Free energy of the spin-½ Ising antiferromagnet in a tilted field on the square lattice with third neighbours at T = 3

The infinite square lattice with third neighbours has a site at each integer (x,y). Sites that differ by (1,0) or (0,1) share a bond of type 1, and those that differ by (2,0) or (0,2) share a bond of type 2. Each site has Pauli matrices X, Y, Z, and H is the sum of ZᵢZⱼ over bonds of type 1, (1/2) ZᵢZⱼ over bonds of type 2 and −Xᵢ − Zᵢ over sites. Bound f = −T ln tr e^(−H/T) per site.

Bounds are rounded outwards (lower ones down, upper ones up). Gaps and their scale Δ come from the printed numbers, and Δ is rounded up.

Cover the lattice with copies of a tile of N sites. The product of their Gibbs states gives Nf ≤ −T ln tr e^(−H_tile/T) + ⟨cut bonds⟩ (Gibbs–Bogoliubov). For a lower bound, put bonds related by H's symmetries in one class, and divide each coupling in the tile by the share of its class that the tiles keep. H is then the mean of that tiling's symmetric images, and as f is concave in H, Nf is at least the scaled tile's free energy.

The tile 1 = (0,0), 2 = (0,1), repeated by (1,0) and (0,2), has these levels.
on ↑↑, ↑↓, ↓↑, ↓↓, [−1, −1, −1, 0; −1, −1, 0, −1; −1, 0, −1, −1; 0, −1, −1, 3] gives −2.604, −1, 0.110, 3.494
With them unrounded, the trace is e^(0.86796) + e^(1/3) + e^(−0.0366) + e^(−1.1647) ≈ 5.0537, and the cut bonds add 0.2446, so f ≤ −2.3078. It lacks a class of bond, and so gives no lower bound.

The tile 1 = (0,−1), 2 = (0,0), 3 = (0,1), repeated by (1,0) and (0,3), has these levels.
−3.907, −2.565, (−1 − 2√2)/2, −0.524, 0.355, (−1 + 2√2)/2, 1.577, 6.064
With them unrounded, the trace is e^(1.30) + e^(0.85) + e^(0.64) + e^(0.17) + e^(−0.12) + … ≈ 11.462, and the cut bonds add 0.2491, so f ≤ −2.3560. Scaling 1–2, 2–3 by 3 and 1–3 by 6 makes the trace e^(1.824) + 2e^(1.4714) + 2e^(0.529) + e^(0.349) + e^(−2.10) + e^(−4.07) ≈ 19.859, so f ≥ −2.9887.

The tile 1 = (−1,0), 2 = (0,0), 3 = (−1,1), 4 = (0,1), repeated by (2,0) and (0,2), has these levels.
−5.535, −4.962, −2.924, −2√2 (×2), −1.378, −0.851, 0 (×3), 1.272, 2.340, 2√2 (×2), 3.372, 8.666
With them unrounded, the trace is e^(1.85) + e^(1.65) + e^(0.97) + 2e^(0.94) + e^(0.46) + … ≈ 27.525, and the cut bonds add 0.2240, so f ≤ −2.4303.

These are the bounds from the tiles found to keep the most squared coupling, with times that leave out that search.
N | bonds kept | f ≥ | f ≤ | time
2 | 1 of 8 | – | −2.3078 | 0.01 s
3 | 3 of 12 | −2.9887 | −2.3560 | 0.01 s
4 | 4 of 16 | – | −2.4303 | <0.01 s
5 | 6 of 20 | −3.2479 | −2.4260 | 0.01 s
6 | 9 of 24 | −3.0466 | −2.4624 | 0.04 s
8 | 14 of 32 | −2.9683 | −2.4782 | 0.1 s
9 | 18 of 36 | −2.7947 | −2.4912 | 0.4 s

Now order the sites by y, then x. Give each a shield, a few earlier sites, and let h be its bonds to earlier sites plus its field. By strong subadditivity, f is at least the mean over sites of ⟨h⟩ − T[S(site and shield) − S(shield)]. Each term alone is at least −T ln λmax(R), where R is e^(−h/T) traced over the site.
(0,0) has the earlier neighbours (−1,0), (−2,0), (0,−1), (0,−2), and R has eigenvalues 2.112 (×3), 2.226 (×6), 2.582 (×4), 3.218 (×2), 4.206. Its shield then grows by (1,−1).
So −3 ln(4.206) gives f ≥ −4.31. The Markov entropy decomposition instead minimizes that mean over density matrices that agree wherever their images under H's symmetries overlap, with shields grown to k sites. Its gap to the best tiling's f ≤ −2.4912 is given relative to Δ = 0.634, the most that the best lower bound lets f lie below −T ln 2.
k | unknown averages | f ≥ | gap/Δ | time
4 | 271 | −2.7593 | 42% | 2 s
5 | 1664 | −2.7128 | 35% | 81 s

These are some uncertified averages in the density matrices that attain those bounds, with a dash where none of them holds the sites.
average | k = 4 | k = 5
⟨ZZ⟩ on (0,0), (1,0) | −0.312 | −0.244
⟨ZZ⟩ on (0,0), (2,0) | −0.096 | −0.202
⟨X⟩ on (0,0) | 0.249 | 0.262
⟨Z⟩ on (0,0) | 0.095 | 0.089
⟨ZZ⟩ on (0,0), (1,−1) | 0.937 | 0.061
⟨ZZ⟩ on (−1,0), (0,−2) | −0.310 | 0.476
⟨ZZ⟩ on (−2,0), (0,−2) | 0.936 | 0.202
⟨ZZ⟩ on (−2,0), (1,−1) | – | −0.636

For comparison, the high-temperature series −T ln 2 − (9/4)T⁻¹ + 4T⁻² − (519/32)T⁻³ is no bound. It is set beside the bounds on f here.
T | k = 4 ≥ | tiles ≤ | series
12 | −8.567 | −8.446 | −8.487
6 | −4.592 | −4.393 | −4.498
3 | −2.760 | −2.491 | −2.986
3/2 | −1.989 | −1.703 | −5.567
3/4 | −1.720 | −1.457 | −34.853